What an optimal P, Q and G certificate looks like

Example 1: hydroxyacetone, in 6-31G

Hydroxyacetone (C₃H₆O₂, SMILES CC(=O)CO, with its heavy atoms numbered from the left). Its nuclei are fixed at these points, in Å:
C1 −0.017 0.466 −1.831
C2 0.015 −0.173 −0.474
O3 0.014 −1.365 −0.285
C4 0.033 0.777 0.71
O5 −0.037 0.082 1.919
H6 −1.041 0.768 −2.045
H7 0.613 1.35 −1.863
H8 0.295 −0.249 −2.588
H9 −0.813 1.473 0.632
H10 0.961 1.367 0.67
H11 −0.015 −0.865 1.695
We keep 30 electrons in 52 localized RHF/6-31G orbitals, and freeze 10 core electrons. Filled in Hartree–Fock: 1 = σ(C1–C2), 2 = σ(C1–H6), 3 = σ(C1–H7), 4 = σ(C1–H8), 5 = σ(C2–O3), 6 = π(C2–O3), 7 = σ(C2–C4), 8 = sp(O3), 9 = p(O3), 10 = σ(C4–O5), 11 = σ(C4–H9), 12 = σ(C4–H10), 13 = sp(O5), 14 = p(O5), 15 = σ(O5–H11). Empty: 16 = σ*(C1–C2), 17 = σ*(C1–H6), 18 = σ*(C1–H7), 19 = σ*(C1–H8), 20 = σ*(C2–O3), 21 = π*(C2–O3), 22 = σ*(C2–C4), 23 = σ*(C4–O5), 24 = σ*(C4–H9), 25 = σ*(C4–H10), 26 = σ*(O5–H11). Outer (empty, and beyond the valence shells): 27–30 = s, px, py, pz on C1; 31–34 = s, px, py, pz on C2; 35–38 = s, px, py, pz on O3; 39–42 = s, px, py, pz on C4; 43–46 = s, px, py, pz on O5; 47 = s on H6; 48 = s on H7; 49 = s on H8; 50 = s on H9; 51 = s on H10; 52 = s on H11.

H is the Hamiltonian in these orbitals, defined by its integrals rounded to doubles, and E₀ is its lowest singlet energy, in this finite basis and not the continuum. Energies are in millihartree, measured from the Hartree–Fock energy, rounded to −266.68762 hartree. Hartree–Fock means the solution that our iterations reach, which need not be the lowest. Bounds are proved, rounding errors included, and other numbers are only computed. The bounds are rounded outwards, and the windows between them come from the printed numbers. A solve can stop short of its optimum, usually by under 0.1 millihartree, so two solves of the same program can differ slightly.

A lower bound L comes from a semidefinite program that writes H − L as a sum of squares, plus terms that vanish at this electron number and spin. The P, Q and G conditions supply the squares O†O in which O is a sum of terms a_p a_q (P), of terms a†_p a†_q (Q), or of terms a†_p a_q and a constant (G).

An upper bound comes from a trial state, for which we try two or more choices of orbitals and starting point, suggested by a rough solve of a larger program that also has squares of cubic operators, and keep the most promising. Apart from the bound, we compute the state's second-order perturbation correction, from a random sample of its terms if there are too many to sum.

A selected-CI trial state of about 2 million determinants in localized orbitals gives E₀ ≤ −535.5, and second-order perturbation theory would lower its energy by 20.7. P, Q and G give E₀ ≥ −741.8, so the window between the bounds is 206.3 wide.

Each condition splits into blocks by the spin of O. Singlet P has the terms b(p,q) = (a_p↑ a_q↓ + a_q↑ a_p↓)/√2 and b(p,p) = a_p↑ a_p↓, and singlet Q has their adjoints. Singlet G has e(p,q) = (a†_p↑ a_q↑ + a†_p↓ a_q↓)/√2. For a triplet block we show one spin component, which carries the weight of all three. Every term of G has its Hartree–Fock mean subtracted. A block's weight is the sum of its squared coefficients, its rank counts its orthogonal squares that weigh over 1 millihartree, and its slack is the mean of its squares in the trial state. The slacks add up to the window, apart from rounding. A spin multiplet of squares counts once in the rank, and in full in the weight.
block | rank | weight | slack
singlet P | 629 | 27000 | 16.94
triplet P | 480 | 57000 | 19.03
singlet Q | 51 | 4400 | 13.56
triplet Q | 11 | 880 | 2.27
singlet G | 529 | 69000 | 121.99
triplet G | 311 | 30000 | 32.43

Let Z be a block's Gram matrix, so that its squares sum to Σ Z_AB A†B over its terms A and B. A term's weight is Z_AA. Completing the square on A splits off Z_AA O†O, with O = Σ_B (Z_AB/Z_AA) B. The bound is tight only if O nearly annihilates the ground state. If Hartree–Fock dominates that state, O is built mostly of terms that annihilate Hartree–Fock, and uses the other terms X to cancel what correlation leaves. If X is nearly orthogonal to the rest of those, its best coefficient is about −Σ_B c_B ⟨X†B⟩/⟨X†X⟩, where the c_B are the coefficients of the terms that annihilate Hartree–Fock. Below, means are in the trial state, in thousandths.

Singlet P. Here are some of its heaviest terms.
term | orbitals | weight
b(47,47) | outer s(H6) | 280
b(51,51) | outer s(H10) | 280
b(50,50) | outer s(H9) | 270
b(48,48) | outer s(H7) | 260
b(49,49) | outer s(H8) | 260
b(52,26) | outer s(H11) and σ*(O5–H11) | 250
b(47,17) | outer s(H6) and σ*(C1–H6) | 230
b(51,25) | outer s(H10) and σ*(C4–H10) | 230

Complete the square on b(47,47). The largest term of O that doesn't annihilate Hartree–Fock is X = b(2,2), for σ(C1–H6), with ⟨X†X⟩ = 982. The largest that do are these.
term B | orbitals | coefficient | ⟨B†B⟩ | ⟨X†B⟩
b(47,47) | outer s(H6) | 1.00 | 0.64 | −24
b(17,17) | σ*(C1–H6) | 0.38 | 7.1 | −80
b(47,17) | outer s(H6) and σ*(C1–H6) | 0.35 | 0.075 | −8
b(47,2) | outer s(H6) and σ(C1–H6) | −0.31 | 0.45 | 2
b(17,2) | σ*(C1–H6) and σ(C1–H6) | −0.30 | 4.3 | −3
b(27,17) | outer s(C1) and σ*(C1–H6) | 0.17 | 0.041 | 2
b(27,2) | outer s(C1) and σ(C1–H6) | −0.13 | 0.48 | −2
These suggest −(−1.00·24 − 0.38·80 − 0.35·8 − 0.31·2 + 0.30·3 + 0.17·2 + 0.13·2)/982 = 0.057 for the coefficient of X, and the certificate has 0.081.
With only the terms that annihilate Hartree–Fock, ⟨O†O⟩ would be 3.9. With all its terms it is 0.59.

Complete the square on b(51,25). The largest term of O that doesn't annihilate Hartree–Fock is X = b(12,12), for σ(C4–H10), with ⟨X†X⟩ = 982. The largest that do are these.
term B | orbitals | coefficient | ⟨B†B⟩ | ⟨X†B⟩
b(51,25) | outer s(H10) and σ*(C4–H10) | 1.00 | 0.076 | −7
b(25,25) | σ*(C4–H10) | 0.52 | 7.5 | −82
b(51,12) | outer s(H10) and σ(C4–H10) | −0.44 | 0.47 | 3
b(51,51) | outer s(H10) | 0.44 | 0.65 | −24
b(51,39) | outer s(H10) and outer s(C4) | 0.33 | 0.024 | −5
b(25,12) | σ*(C4–H10) and σ(C4–H10) | −0.22 | 4.9 | −3
b(51,40) | outer s(H10) and outer px(C4) | 0.20 | 0.098 | −9
b(39,25) | outer s(C4) and σ*(C4–H10) | 0.19 | 0.060 | 2
These suggest −(−1.00·7 − 0.52·82 − 0.44·3 − 0.44·24 − 0.33·5 + 0.22·3 − 0.20·9 + 0.19·2)/982 = 0.065 for the coefficient of X, and the certificate has 0.086.
With only the terms that annihilate Hartree–Fock, ⟨O†O⟩ would be 4.8. With all its terms it is 0.55.

Triplet P. Here are some of its heaviest terms.
term | orbitals | weight
a49↑ a4↑ | outer s(H8) and σ(C1–H8) | 1200
a48↑ a3↑ | outer s(H7) and σ(C1–H7) | 1200
a47↑ a2↑ | outer s(H6) and σ(C1–H6) | 1200
a50↑ a11↑ | outer s(H9) and σ(C4–H9) | 1100
a51↑ a12↑ | outer s(H10) and σ(C4–H10) | 1100
a44↑ a14↑ | outer px(O5) and p(O5) | 1100
a38↑ a9↑ | outer pz(O3) and p(O3) | 1100
a43↑ a14↑ | outer s(O5) and p(O5) | 950

Complete the square on a49↑ a4↑. Its largest terms are these.
term B | orbitals | coefficient | ⟨B†B⟩
a49↑ a4↑ | outer s(H8) and σ(C1–H8) | 1.00 | 0.090
a19↑ a4↑ | σ*(C1–H8) and σ(C1–H8) | 0.47 | 1.1
a49↑ a3↑ | outer s(H8) and σ(C1–H7) | −0.08 | 1.0
a49↑ a2↑ | outer s(H8) and σ(C1–H6) | −0.07 | 1.0
a27↑ a4↑ | outer s(C1) and σ(C1–H8) | 0.07 | 0.38
a33↑ a4↑ | outer py(C2) and σ(C1–H8) | 0.07 | 1.4
a34↑ a4↑ | outer pz(C2) and σ(C1–H8) | 0.06 | 1.4
a49↑ a1↑ | outer s(H8) and σ(C1–C2) | −0.06 | 1.0
With only the terms that annihilate Hartree–Fock, ⟨O†O⟩ would be 0.16. With all its terms it is 0.17.

Complete the square on a48↑ a3↑. Its largest terms are these.
term B | orbitals | coefficient | ⟨B†B⟩
a48↑ a3↑ | outer s(H7) and σ(C1–H7) | 1.00 | 0.063
a18↑ a3↑ | σ*(C1–H7) and σ(C1–H7) | 0.46 | 1.3
a48↑ a4↑ | outer s(H7) and σ(C1–H8) | −0.08 | 1.0
a48↑ a2↑ | outer s(H7) and σ(C1–H6) | −0.07 | 1.0
a48↑ a6↑ | outer s(H7) and π(C2–O3) | −0.07 | 1.1
With only the terms that annihilate Hartree–Fock, ⟨O†O⟩ would be 0.15. With all its terms it is 0.16.

Singlet Q. Here are some of its heaviest terms.
term | orbitals | weight
b(8,8)† | sp(O3) | 350
b(13,13)† | sp(O5) | 310
b(4,4)† | σ(C1–H8) | 220
b(2,2)† | σ(C1–H6) | 220
b(3,3)† | σ(C1–H7) | 210
b(11,11)† | σ(C4–H9) | 210
b(12,12)† | σ(C4–H10) | 200
b(5,5)† | σ(C2–O3) | 190

Complete the square on b(8,8)†. The largest term of O that doesn't annihilate Hartree–Fock is X = b(21,21)†, for π*(C2–O3), with ⟨X†X⟩ = 954. The largest that do are these.
term B | orbitals | coefficient | ⟨B†B⟩ | ⟨X†B⟩
b(8,8)† | sp(O3) | 1.00 | 3.0 | −22
b(9,9)† | p(O3) | 0.28 | 3.6 | −7
b(6,6)† | π(C2–O3) | 0.27 | 21.9 | −132
b(5,5)† | σ(C2–O3) | 0.21 | 3.2 | −8
b(21,6)† | π*(C2–O3) and π(C2–O3) | −0.18 | 22.7 | −42
b(8,5)† | sp(O3) and σ(C2–O3) | 0.17 | 1.1 | 1
b(35,8)† | outer s(O3) and sp(O3) | −0.09 | 8.6 | 0
b(20,5)† | σ*(C2–O3) and σ(C2–O3) | −0.08 | 11.6 | 0
These suggest −(−1.00·22 − 0.28·7 − 0.27·132 − 0.21·8 + 0.18·42 + 0.17·1)/954 = 0.056 for the coefficient of X, and the certificate has 0.085.
With only the terms that annihilate Hartree–Fock, ⟨O†O⟩ would be 8.4. With all its terms it is 4.0.

Triplet Q. Here are some of its heaviest terms.
term | orbitals | weight
a†20↑ a†5↑ | σ*(C2–O3) and σ(C2–O3) | 200
a†23↑ a†10↑ | σ*(C4–O5) and σ(C4–O5) | 180
a†21↑ a†6↑ | π*(C2–O3) and π(C2–O3) | 100
a†26↑ a†15↑ | σ*(O5–H11) and σ(O5–H11) | 75
a†14↑ a†13↑ | p(O5) and sp(O5) | 33
a†22↑ a†7↑ | σ*(C2–C4) and σ(C2–C4) | 25
a†16↑ a†1↑ | σ*(C1–C2) and σ(C1–C2) | 22
a†23↑ a†15↑ | σ*(C4–O5) and σ(O5–H11) | 21

Complete the square on a†20↑ a†5↑. The largest term of O that doesn't annihilate Hartree–Fock is X = a†36↑ a†21↑, for outer px(O3) and π*(C2–O3), with ⟨X†X⟩ = 963. The largest that do are these.
term B | orbitals | coefficient | ⟨B†B⟩ | ⟨X†B⟩
a†20↑ a†5↑ | σ*(C2–O3) and σ(C2–O3) | 1.00 | 2.6 | 0
a†21↑ a†6↑ | π*(C2–O3) and π(C2–O3) | 0.68 | 7.3 | −17
a†22↑ a†7↑ | σ*(C2–C4) and σ(C2–C4) | 0.28 | 4.7 | 0
a†16↑ a†1↑ | σ*(C1–C2) and σ(C1–C2) | −0.28 | 4.7 | 0
a†20↑ a†8↑ | σ*(C2–O3) and sp(O3) | 0.18 | 6.8 | 0
a†22↑ a†9↑ | σ*(C2–C4) and p(O3) | 0.18 | 9.9 | 0
a†16↑ a†9↑ | σ*(C1–C2) and p(O3) | 0.16 | 10.3 | 0
a†38↑ a†9↑ | outer pz(O3) and p(O3) | 0.10 | 6.8 | 0
These suggest −(−0.68·17)/963 = 0.012 for the coefficient of X, and the certificate has 0.014.
With only the terms that annihilate Hartree–Fock, ⟨O†O⟩ would be 4.6. With all its terms it is 4.5.

Singlet G. Here are some of its heaviest terms.
term | orbitals | weight
e(5,20) | σ*(C2–O3) → σ(C2–O3) | 880
e(14,44) | outer px(O5) → p(O5) | 750
e(9,38) | outer pz(O3) → p(O3) | 730
e(15,26) | σ*(O5–H11) → σ(O5–H11) | 730
e(10,23) | σ*(C4–O5) → σ(C4–O5) | 720
e(8,35) | outer s(O3) → sp(O3) | 720
e(3,48) | outer s(H7) → σ(C1–H7) | 640
e(4,49) | outer s(H8) → σ(C1–H8) | 640

Complete the square on e(5,20). The largest term of O that doesn't annihilate Hartree–Fock is X = e(21,6), for π(C2–O3) → π*(C2–O3), with ⟨X†X⟩ = 967. The largest that do are these.
term B | orbitals | coefficient | ⟨B†B⟩ | ⟨X†B⟩
e(5,20) | σ*(C2–O3) → σ(C2–O3) | 1.00 | 12.5 | −71
e(6,21) | π*(C2–O3) → π(C2–O3) | 0.31 | 36.4 | −132
e(8,8) | sp(O3) | −0.28 | 11.2 | 0
e(9,9) | p(O3) | −0.27 | 15.6 | 1
e(5,37) | outer py(O3) → σ(C2–O3) | 0.27 | 1.3 | −7
e(9,38) | outer pz(O3) → p(O3) | 0.26 | 8.1 | −34
e(6,36) | outer px(O3) → π(C2–O3) | 0.25 | 5.3 | −16
e(38,38) | outer pz(O3) | −0.24 | 7.4 | 0
These suggest −(−1.00·71 − 0.31·132 − 0.27·1 − 0.27·7 − 0.26·34 − 0.25·16)/967 = 0.131 for the coefficient of X, and the certificate has 0.177.
With only the terms that annihilate Hartree–Fock, ⟨O†O⟩ would be 62.6. With all its terms it is 4.7.

Complete the square on e(14,44). The largest term of O that doesn't annihilate Hartree–Fock is X = e(44,14), for p(O5) → outer px(O5), with ⟨X†X⟩ = 994. The largest that do are these.
term B | orbitals | coefficient | ⟨B†B⟩ | ⟨X†B⟩
e(14,44) | outer px(O5) → p(O5) | 1.00 | 10.9 | −47
e(13,43) | outer s(O5) → sp(O5) | 0.46 | 2.9 | −29
e(15,26) | σ*(O5–H11) → σ(O5–H11) | −0.31 | 12.3 | 46
e(13,46) | outer pz(O5) → sp(O5) | 0.31 | 4.6 | −36
e(14,14) | p(O5) | −0.29 | 13.1 | −2
These suggest −(−1.00·47 − 0.46·29 − 0.31·46 − 0.31·36 + 0.29·2)/994 = 0.086 for the coefficient of X, and the certificate has 0.137.
With only the terms that annihilate Hartree–Fock, ⟨O†O⟩ would be 61.8. With all its terms it is 3.9.

Triplet G. Here are some of its heaviest terms.
term | orbitals | weight
a†3↓ a48↑ | outer s(H7) → σ(C1–H7) | 620
a†4↓ a49↑ | outer s(H8) → σ(C1–H8) | 610
a†2↓ a47↑ | outer s(H6) → σ(C1–H6) | 600
a†12↓ a51↑ | outer s(H10) → σ(C4–H10) | 600
a†11↓ a50↑ | outer s(H9) → σ(C4–H9) | 590
a†15↓ a52↑ | outer s(H11) → σ(O5–H11) | 490
a†5↓ a20↑ | σ*(C2–O3) → σ(C2–O3) | 350
a†9↓ a38↑ | outer pz(O3) → p(O3) | 320

Complete the square on a†3↓ a48↑. The largest term of O that doesn't annihilate Hartree–Fock is X = a†18↓ a3↑, for σ(C1–H7) → σ*(C1–H7), with ⟨X†X⟩ = 984. The largest that do are these.
term B | orbitals | coefficient | ⟨B†B⟩ | ⟨X†B⟩
a†3↓ a48↑ | outer s(H7) → σ(C1–H7) | 1.00 | 0.83 | 5
a†3↓ a18↑ | σ*(C1–H7) → σ(C1–H7) | 0.40 | 7.3 | 80
a†3↓ a27↑ | outer s(C1) → σ(C1–H7) | 0.21 | 0.12 | −2
a†18↓ a48↑ | outer s(H7) → σ*(C1–H7) | 0.11 | 1.1 | 1
a†48↓ a48↑ | outer s(H7) | −0.09 | 0.44 | 0
a†3↓ a3↑ | σ(C1–H7) | 0.07 | 4.5 | 1
These suggest −(1.00·5 + 0.40·80 − 0.21·2 + 0.11·1 + 0.07·1)/984 = −0.037 for the coefficient of X, and the certificate has −0.044.
With only the terms that annihilate Hartree–Fock, ⟨O†O⟩ would be 2.4. With all its terms it is 0.27.

Complete the square on a†9↓ a38↑. The largest term of O that doesn't annihilate Hartree–Fock is X = a†38↓ a9↑, for p(O3) → outer pz(O3), with ⟨X†X⟩ = 985. The largest that do are these.
term B | orbitals | coefficient | ⟨B†B⟩ | ⟨X†B⟩
a†9↓ a38↑ | outer pz(O3) → p(O3) | 1.00 | 2.3 | 38
a†8↓ a35↑ | outer s(O3) → sp(O3) | 0.47 | 1.1 | 9
a†6↓ a36↑ | outer px(O3) → π(C2–O3) | 0.38 | 1.1 | 5
a†5↓ a37↑ | outer py(O3) → σ(C2–O3) | 0.36 | 0.36 | 1
a†5↓ a35↑ | outer s(O3) → σ(C2–O3) | 0.33 | 0.25 | 2
These suggest −(1.00·38 + 0.47·9 + 0.38·5 + 0.36·1 + 0.33·2)/985 = −0.046 for the coefficient of X, and the certificate has −0.074.
With only the terms that annihilate Hartree–Fock, ⟨O†O⟩ would be 8.1. With all its terms it is 2.2.

Example 2: methyl vinyl ketone with its C3–O bond stretched to 1.40 Å, in 6-31G

The definitions and methods carry over from above, with every symbol now referring to this example.

Methyl vinyl ketone (C₄H₆O, SMILES C=CC(C)=O, with its heavy atoms numbered from the left), with its C3–O bond stretched from 1.21 to 1.40 Å. Its nuclei are fixed at these points, in Å:
C1 −0.152 −1.995 0
C2 −0.697 −0.785 0
C3 0.138 0.439 0
C4 −0.649 1.726 0
O 1.537 0.403 0
H6 0.922 −2.1 0
H7 −0.737 −2.898 0
H8 −1.769 −0.643 0
H9 0.023 2.58 0
H10 −1.287 1.763 0.881
H11 −1.287 1.763 −0.881
We keep 28 electrons in 52 localized RHF/6-31G orbitals, and freeze 10 core electrons. Filled in Hartree–Fock: 1 = σ(C1–C2), 2 = πz(C1–C2), 3 = σ(C1–H6), 4 = σ(C1–H7), 5 = σ(C2–C3), 6 = σ(C2–H8), 7 = σ(C3–C4), 8 = σ(C3–O), 9 = πz(C3–O), 10 = σ(C4–H9), 11 = σ(C4–H10), 12 = σ(C4–H11), 13 = s(O), 14 = p(O). Empty: 15 = σ*(C1–C2), 16 = πz*(C1–C2), 17 = σ*(C1–H6), 18 = σ*(C1–H7), 19 = σ*(C2–C3), 20 = σ*(C2–H8), 21 = σ*(C3–C4), 22 = σ*(C3–O), 23 = πz*(C3–O), 24 = σ*(C4–H9), 25 = σ*(C4–H10), 26 = σ*(C4–H11). Outer (empty, and beyond the valence shells): 27–30 = s, px, py, pz on C1; 31–34 = s, px, py, pz on C2; 35–38 = s, px, py, pz on C3; 39–42 = s, px, py, pz on C4; 43–46 = s, px, py, pz on O; 47 = s on H6; 48 = s on H7; 49 = s on H8; 50 = s on H9; 51 = s on H10; 52 = s on H11.

Energies are in millihartree, measured from the Hartree–Fock energy, rounded to −229.67204 hartree.

A selected-CI trial state of about 2 million determinants in localized orbitals gives E₀ ≤ −529.8, and second-order perturbation theory would lower its energy by 20.4. P, Q and G give E₀ ≥ −740.2, so the window between the bounds is 210.4 wide.

block | rank | weight | slack
singlet P | 680 | 30000 | 18.93
triplet P | 516 | 58000 | 19.33
singlet Q | 46 | 3600 | 14.02
triplet Q | 5 | 320 | 1.16
singlet G | 507 | 64000 | 123.11
triplet G | 293 | 28000 | 33.78

Singlet P. Here are some of its heaviest terms.
term | orbitals | weight
b(51,51) | outer s(H10) | 280
b(48,48) | outer s(H7) | 270
b(49,49) | outer s(H8) | 270
b(50,50) | outer s(H9) | 260
b(47,47) | outer s(H6) | 250
b(51,25) | outer s(H10) and σ*(C4–H10) | 230
b(50,24) | outer s(H9) and σ*(C4–H9) | 220
b(48,18) | outer s(H7) and σ*(C1–H7) | 220

Complete the square on b(51,51). The largest term of O that doesn't annihilate Hartree–Fock is X = b(11,11), for σ(C4–H10), with ⟨X†X⟩ = 982. The largest that do are these.
term B | orbitals | coefficient | ⟨B†B⟩ | ⟨X†B⟩
b(51,51) | outer s(H10) | 1.00 | 0.65 | −24
b(25,25) | σ*(C4–H10) | 0.38 | 7.1 | −80
b(51,25) | outer s(H10) and σ*(C4–H10) | 0.35 | 0.071 | −7
b(51,11) | outer s(H10) and σ(C4–H10) | −0.33 | 0.47 | 2
b(25,11) | σ*(C4–H10) and σ(C4–H10) | −0.30 | 4.5 | −3
b(39,25) | outer s(C4) and σ*(C4–H10) | 0.16 | 0.043 | 2
b(39,11) | outer s(C4) and σ(C4–H10) | −0.13 | 0.48 | −2
These suggest −(−1.00·24 − 0.38·80 − 0.35·7 − 0.33·2 + 0.30·3 + 0.16·2 + 0.13·2)/982 = 0.057 for the coefficient of X, and the certificate has 0.081.
With only the terms that annihilate Hartree–Fock, ⟨O†O⟩ would be 3.9. With all its terms it is 0.62.

Complete the square on b(50,50). The largest term of O that doesn't annihilate Hartree–Fock is X = b(10,10), for σ(C4–H9), with ⟨X†X⟩ = 983. The largest that do are these.
term B | orbitals | coefficient | ⟨B†B⟩ | ⟨X†B⟩
b(50,50) | outer s(H9) | 1.00 | 0.63 | −24
b(24,24) | σ*(C4–H9) | 0.40 | 7.1 | −81
b(50,24) | outer s(H9) and σ*(C4–H9) | 0.33 | 0.078 | −8
b(50,10) | outer s(H9) and σ(C4–H9) | −0.31 | 0.53 | 4
b(24,10) | σ*(C4–H9) and σ(C4–H9) | −0.30 | 4.3 | −6
b(39,24) | outer s(C4) and σ*(C4–H9) | 0.17 | 0.047 | 3
b(39,10) | outer s(C4) and σ(C4–H9) | −0.12 | 0.49 | −2
These suggest −(−1.00·24 − 0.40·81 − 0.33·8 − 0.31·4 + 0.30·6 + 0.17·3 + 0.12·2)/983 = 0.059 for the coefficient of X, and the certificate has 0.082.
With only the terms that annihilate Hartree–Fock, ⟨O†O⟩ would be 3.9. With all its terms it is 0.61.

Triplet P. Here are some of its heaviest terms.
term | orbitals | weight
a50↑ a10↑ | outer s(H9) and σ(C4–H9) | 1200
a51↑ a11↑ | outer s(H10) and σ(C4–H10) | 1200
a45↑ a14↑ | outer py(O) and p(O) | 1100
a48↑ a4↑ | outer s(H7) and σ(C1–H7) | 1100
a47↑ a3↑ | outer s(H6) and σ(C1–H6) | 1000
a49↑ a6↑ | outer s(H8) and σ(C2–H8) | 1000
a43↑ a13↑ | outer s(O) and s(O) | 900
a43↑ a14↑ | outer s(O) and p(O) | 820

Complete the square on a50↑ a10↑. Its largest terms are these.
term B | orbitals | coefficient | ⟨B†B⟩
a50↑ a10↑ | outer s(H9) and σ(C4–H9) | 1.00 | 0.11
a24↑ a10↑ | σ*(C4–H9) and σ(C4–H9) | 0.47 | 1.1
a50↑ a11↑ | outer s(H9) and σ(C4–H10) | −0.08 | 1.1
a50↑ a12↑ | outer s(H9) and σ(C4–H11) | −0.08 | 1.1
a37↑ a10↑ | outer py(C3) and σ(C4–H9) | −0.06 | 1.7
a36↑ a10↑ | outer px(C3) and σ(C4–H9) | −0.06 | 1.2
a50↑ a7↑ | outer s(H9) and σ(C3–C4) | −0.06 | 1.1
With only the terms that annihilate Hartree–Fock, ⟨O†O⟩ would be 0.16. With all its terms it is 0.17.

Complete the square on a43↑ a14↑. The largest term of O that doesn't annihilate Hartree–Fock is X = a14↑ a8↑, for p(O) and σ(C3–O), with ⟨X†X⟩ = 970. The largest that do are these.
term B | orbitals | coefficient | ⟨B†B⟩ | ⟨X†B⟩
a43↑ a14↑ | outer s(O) and p(O) | 1.00 | 3.1 | 1
a45↑ a13↑ | outer py(O) and s(O) | 0.66 | 6.5 | 0
a45↑ a8↑ | outer py(O) and σ(C3–O) | 0.28 | 6.4 | −1
a22↑ a14↑ | σ*(C3–O) and p(O) | 0.15 | 19.2 | 19
a44↑ a14↑ | outer px(O) and p(O) | −0.14 | 2.6 | −8
a45↑ a22↑ | outer py(O) and σ*(C3–O) | −0.07 | 0.45 | −16
a29↑ a13↑ | outer py(C1) and s(O) | 0.05 | 1.5 | 0
These suggest −(1.00·1 − 0.28·1 + 0.15·19 + 0.14·8 + 0.07·16)/970 = −0.006 for the coefficient of X, and the certificate has −0.007.
With only the terms that annihilate Hartree–Fock, ⟨O†O⟩ would be 0.82. With all its terms it is 0.81.

Singlet Q. Here are some of its heaviest terms.
term | orbitals | weight
b(13,13)† | s(O) | 370
b(4,4)† | σ(C1–H7) | 220
b(10,10)† | σ(C4–H9) | 210
b(6,6)† | σ(C2–H8) | 210
b(3,3)† | σ(C1–H6) | 210
b(11,11)† | σ(C4–H10) | 210
b(1,1)† | σ(C1–C2) | 190
b(5,5)† | σ(C2–C3) | 150

Complete the square on b(13,13)†. The largest term of O that doesn't annihilate Hartree–Fock is X = b(23,23)†, for πz*(C3–O), with ⟨X†X⟩ = 924. The largest that do are these.
term B | orbitals | coefficient | ⟨B†B⟩ | ⟨X†B⟩
b(13,13)† | s(O) | 1.00 | 2.8 | −18
b(14,14)† | p(O) | 0.29 | 3.7 | −6
b(9,9)† | πz(C3–O) | 0.27 | 33.7 | −153
b(8,8)† | σ(C3–O) | 0.21 | 6.9 | −10
b(23,9)† | πz*(C3–O) and πz(C3–O) | −0.19 | 41.3 | −98
b(22,8)† | σ*(C3–O) and σ(C3–O) | −0.13 | 20.2 | 0
These suggest −(−1.00·18 − 0.29·6 − 0.27·153 − 0.21·10 + 0.19·98)/924 = 0.048 for the coefficient of X, and the certificate has 0.075.
With only the terms that annihilate Hartree–Fock, ⟨O†O⟩ would be 9.2. With all its terms it is 4.7.

Triplet Q. Here are some of its heaviest terms.
term | orbitals | weight
a†22↑ a†8↑ | σ*(C3–O) and σ(C3–O) | 140
a†23↑ a†9↑ | πz*(C3–O) and πz(C3–O) | 28
a†14↑ a†9↑ | p(O) and πz(C3–O) | 27
a†22↑ a†13↑ | σ*(C3–O) and s(O) | 22
a†23↑ a†7↑ | πz*(C3–O) and σ(C3–C4) | 16
a†23↑ a†5↑ | πz*(C3–O) and σ(C2–C3) | 14
a†21↑ a†7↑ | σ*(C3–C4) and σ(C3–C4) | 10

Complete the square on a†22↑ a†8↑. The largest term of O that doesn't annihilate Hartree–Fock is X = a†46↑ a†23↑, for outer pz(O) and πz*(C3–O), with ⟨X†X⟩ = 943. The largest that do are these.
term B | orbitals | coefficient | ⟨B†B⟩ | ⟨X†B⟩
a†22↑ a†8↑ | σ*(C3–O) and σ(C3–O) | 1.00 | 4.2 | 0
a†23↑ a†9↑ | πz*(C3–O) and πz(C3–O) | 0.42 | 12.9 | −22
a†22↑ a†13↑ | σ*(C3–O) and s(O) | 0.39 | 6.1 | 0
a†21↑ a†7↑ | σ*(C3–C4) and σ(C3–C4) | 0.23 | 4.9 | 0
a†19↑ a†5↑ | σ*(C2–C3) and σ(C2–C3) | −0.20 | 4.9 | 0
a†13↑ a†8↑ | s(O) and σ(C3–O) | −0.14 | 0.32 | 0
a†23↑ a†2↑ | πz*(C3–O) and πz(C1–C2) | 0.13 | 38.7 | 2
These suggest −(−0.42·22 + 0.13·2)/943 = 0.010 for the coefficient of X, and the certificate has 0.013.
With only the terms that annihilate Hartree–Fock, ⟨O†O⟩ would be 4.6. With all its terms it is 4.5.

Singlet G. Here are some of its heaviest terms.
term | orbitals | weight
e(14,45) | outer py(O) → p(O) | 740
e(13,43) | outer s(O) → s(O) | 720
e(1,15) | σ*(C1–C2) → σ(C1–C2) | 720
e(8,22) | σ*(C3–O) → σ(C3–O) | 700
e(10,50) | outer s(H9) → σ(C4–H9) | 640
e(11,51) | outer s(H10) → σ(C4–H10) | 620
e(5,19) | σ*(C2–C3) → σ(C2–C3) | 620
e(4,48) | outer s(H7) → σ(C1–H7) | 610

Complete the square on e(14,45). The largest term of O that doesn't annihilate Hartree–Fock is X = e(45,14), for p(O) → outer py(O), with ⟨X†X⟩ = 991. The largest that do are these.
term B | orbitals | coefficient | ⟨B†B⟩ | ⟨X†B⟩
e(14,45) | outer py(O) → p(O) | 1.00 | 10.3 | −45
e(13,43) | outer s(O) → s(O) | 0.56 | 4.8 | −34
e(9,46) | outer pz(O) → πz(C3–O) | 0.41 | 6.3 | −39
e(8,44) | outer px(O) → σ(C3–O) | −0.32 | 2.1 | 25
e(14,14) | p(O) | −0.28 | 15.5 | 1
e(8,22) | σ*(C3–O) → σ(C3–O) | 0.27 | 23.6 | −40
These suggest −(−1.00·45 − 0.56·34 − 0.41·39 − 0.32·25 − 0.28·1 − 0.27·40)/991 = 0.100 for the coefficient of X, and the certificate has 0.133.
With only the terms that annihilate Hartree–Fock, ⟨O†O⟩ would be 65.8. With all its terms it is 4.2.

Complete the square on e(11,51). The largest term of O that doesn't annihilate Hartree–Fock is X = e(25,11), for σ(C4–H10) → σ*(C4–H10), with ⟨X†X⟩ = 987. The largest that do are these.
term B | orbitals | coefficient | ⟨B†B⟩ | ⟨X†B⟩
e(11,51) | outer s(H10) → σ(C4–H10) | 1.00 | 1.2 | −5
e(11,25) | σ*(C4–H10) → σ(C4–H10) | 0.34 | 10.3 | −80
e(11,11) | σ(C4–H10) | −0.22 | 21.5 | 2
e(25,25) | σ*(C4–H10) | −0.19 | 17.4 | −2
e(51,51) | outer s(H10) | −0.13 | 1.8 | 0
e(9,51) | outer s(H10) → πz(C3–O) | −0.10 | 0.072 | 0
e(25,51) | outer s(H10) → σ*(C4–H10) | −0.09 | 1.1 | 2
These suggest −(−1.00·5 − 0.34·80 − 0.22·2 + 0.19·2 − 0.09·2)/987 = 0.033 for the coefficient of X, and the certificate has 0.040.
With only the terms that annihilate Hartree–Fock, ⟨O†O⟩ would be 2.8. With all its terms it is 0.72.

Triplet G. Here are some of its heaviest terms.
term | orbitals | weight
a†3↓ a47↑ | outer s(H6) → σ(C1–H6) | 650
a†4↓ a48↑ | outer s(H7) → σ(C1–H7) | 620
a†6↓ a49↑ | outer s(H8) → σ(C2–H8) | 610
a†12↓ a52↑ | outer s(H11) → σ(C4–H11) | 610
a†10↓ a50↑ | outer s(H9) → σ(C4–H9) | 610
a†4↓ a18↑ | σ*(C1–H7) → σ(C1–H7) | 350
a†6↓ a20↑ | σ*(C2–H8) → σ(C2–H8) | 330
a†14↓ a45↑ | outer py(O) → p(O) | 300

Complete the square on a†3↓ a47↑. The largest term of O that doesn't annihilate Hartree–Fock is X = a†17↓ a3↑, for σ(C1–H6) → σ*(C1–H6), with ⟨X†X⟩ = 984. The largest that do are these.
term B | orbitals | coefficient | ⟨B†B⟩ | ⟨X†B⟩
a†3↓ a47↑ | outer s(H6) → σ(C1–H6) | 1.00 | 0.76 | 6
a†3↓ a17↑ | σ*(C1–H6) → σ(C1–H6) | 0.45 | 7.0 | 78
a†3↓ a32↑ | outer px(C2) → σ(C1–H6) | −0.22 | 0.035 | −2
a†3↓ a28↑ | outer px(C1) → σ(C1–H6) | 0.21 | 0.29 | −5
a†47↓ a47↑ | outer s(H6) | −0.10 | 0.62 | 0
a†3↓ a27↑ | outer s(C1) → σ(C1–H6) | 0.08 | 0.22 | −2
a†3↓ a31↑ | outer s(C2) → σ(C1–H6) | −0.08 | 0.030 | 1
a†4↓ a47↑ | outer s(H6) → σ(C1–H7) | −0.08 | 0.055 | −1
These suggest −(1.00·6 + 0.45·78 + 0.22·2 − 0.21·5 − 0.08·2 − 0.08·1 + 0.08·1)/984 = −0.041 for the coefficient of X, and the certificate has −0.049.
With only the terms that annihilate Hartree–Fock, ⟨O†O⟩ would be 2.8. With all its terms it is 0.32.

Complete the square on a†4↓ a48↑. The largest term of O that doesn't annihilate Hartree–Fock is X = a†18↓ a4↑, for σ(C1–H7) → σ*(C1–H7), with ⟨X†X⟩ = 985. The largest that do are these.
term B | orbitals | coefficient | ⟨B†B⟩ | ⟨X†B⟩
a†4↓ a48↑ | outer s(H7) → σ(C1–H7) | 1.00 | 0.84 | 5
a†4↓ a18↑ | σ*(C1–H7) → σ(C1–H7) | 0.45 | 7.1 | 79
a†4↓ a28↑ | outer px(C1) → σ(C1–H7) | −0.19 | 0.28 | 2
a†4↓ a32↑ | outer px(C2) → σ(C1–H7) | 0.16 | 0.030 | 2
a†4↓ a29↑ | outer py(C1) → σ(C1–H7) | −0.15 | 0.34 | 4
a†4↓ a33↑ | outer py(C2) → σ(C1–H7) | 0.14 | 0.043 | 0
These suggest −(1.00·5 + 0.45·79 − 0.19·2 + 0.16·2 − 0.15·4)/985 = −0.040 for the coefficient of X, and the certificate has −0.049.
With only the terms that annihilate Hartree–Fock, ⟨O†O⟩ would be 2.9. With all its terms it is 0.32.